Ground-state energy of soft matter in 6 dimensions with the contact repulsion max(0, 1 − r/1.9)³

Identical classical particles lie in 6 dimensions at mean density 1, with the pair energy v(r) = max(0, 1 − r/1.9)³. They may coincide. Bound e₀, the infimum of the energy per particle e over all periodic configurations, with any cell and any number of particles in it.

Bounds are rounded outwards (lower ones down, upper ones up). Unless stated otherwise, gaps come from the printed bounds, and shares of the gap are rounded so that they add up.

Poisson summation gives, for any smooth and rapidly falling radial h,
e = [ĥ(0) − h(0)]/2 + ½ Σ n (v − h)(r) + ½ Σ m ĥ(k),
where n is the mean number of partners at distance r, m ≥ 0 is the Bragg intensity at |k| > 0 (1 for each reciprocal vector of a lattice), and transforms use exp(−2πik·x). The first term is Cohn and Kumar's bound if h ≤ v and ĥ ≥ 0. Numerically v̂(0) = 2.89428, and v̂ stays above −10⁻⁵ up to k = 4.

The best trial crystal from a wider scan, and four of its rivals, with each pair on a site costing v(0) = 1. Both v and e use the unrounded r, and e covers all shells, with the tail bounded.
crystal | per site | first three r (n) on other sites | v(r) | e, at most
A₆ | 1 | 1.203 (42), 1.701 (210), 2.083 (350) | 0.0495, 0.00116, 0 | 1.1603
D₆ | 1 | 1.26 (60), 1.782 (252), 2.182 (544) | 0.0382, 0.000241, 0 | 1.1774
A₆* | 1 | 1.089 (14), 1.406 (42), 1.54 (70) | 0.0778, 0.0176, 0.00681 | 1.1938
A₆* | 2 | 1.222 (28), 1.578 (84), 1.728 (140) | 0.0454, 0.00488, 0.000737 | 1.393
D₆* | 2 | 1.26 (24), 1.543 (128), 1.782 (120) | 0.0382, 0.00663, 0.000241 | 1.398

A certificate of degree 3. With x = 0.8πr² and y = πk²/0.8, the transform takes x, x², x³ times e⁻ˣ to 3 − y, 12 − 8y + y², 60 − 60y + 15y² − y³ times 0.8^(−3) e⁻ʸ. So
h = (0.674 − 0.122x + 0.21x² − 0.0245x³) e⁻ˣ has
ĥ = 0.8^(−3) (1.358 − 0.088y − 0.1575y² + 0.0245y³) e⁻ʸ.
Interval arithmetic proves h ≤ v and ĥ ≥ 0. It's nearly tight at r = 1.05 (v = 0.08954, h = 0.08934), r = 1.77 (v = 0.0003203, h = 0.0002942) and k = 1.08 (ĥ = 9.9×10⁻⁵). With ĥ(0) = 2.6523 it gives e₀ ≥ 0.98.

Higher degrees, verified in the same way, with the best of five widths. Gaps are relative to the correlation energy, 0.2868, by which the upper bound undercuts the 1.4471 of uncorrelated particles. The shells (uncertified) are the first with a weight over 0.001 in the relaxed optimum, the cheapest n, m ≥ 0 that obey Poisson's formula to that degree. No configuration need have them.
degree | x/πr² | r (n) | k (m) | lower bound | gap | seconds (for that width)
3 | 0.8 | 1.053 (20.8), 1.771 (496) | 1.08 (25.8) | 0.998 | 57% | 0.05
7 | 0.8 | 1.141 (30.8), 1.718 (302), 2.417 (1993) | 1.071 (17.4), 1.603 (220) | 1.1114 | 17% | 0.06
15 | 0.8 | 1.139 (29.9), 1.691 (258), 2.256 (892) | 1.067 (16.5), 1.572 (183) | 1.1308 | 10% | 0.1
27 | 1 | 1.139 (30), 1.691 (256), 2.24 (798) | 1.066 (16.4), 1.57 (181) | 1.1320 | 9.9% | 0.1
41 | 1.5 | 1.14 (30), 1.691 (256), 2.239 (794) | 1.066 (16.4), 1.57 (181) | 1.1320 | 9.9% | 0.3
So 1.1320 ≤ e₀ ≤ 1.1603.

The gap, from unrounded values, shell by shell in the best trial state:
shell | n or m | share of gap
r = 1.203 | 42 | 2.0%
r = 1.701 | 210 | 0.2%
r = 2.083 | 350 | 21.0%
k = 1.089 | 14 | 2.6%
k = 1.406 | 42 | 45.1%
k = 1.54 | 70 | 1.9%
Farther shells supply 27.2%.

The last h also proves e₀ ≥ 1.41109ρ − 0.27909 at every density ρ.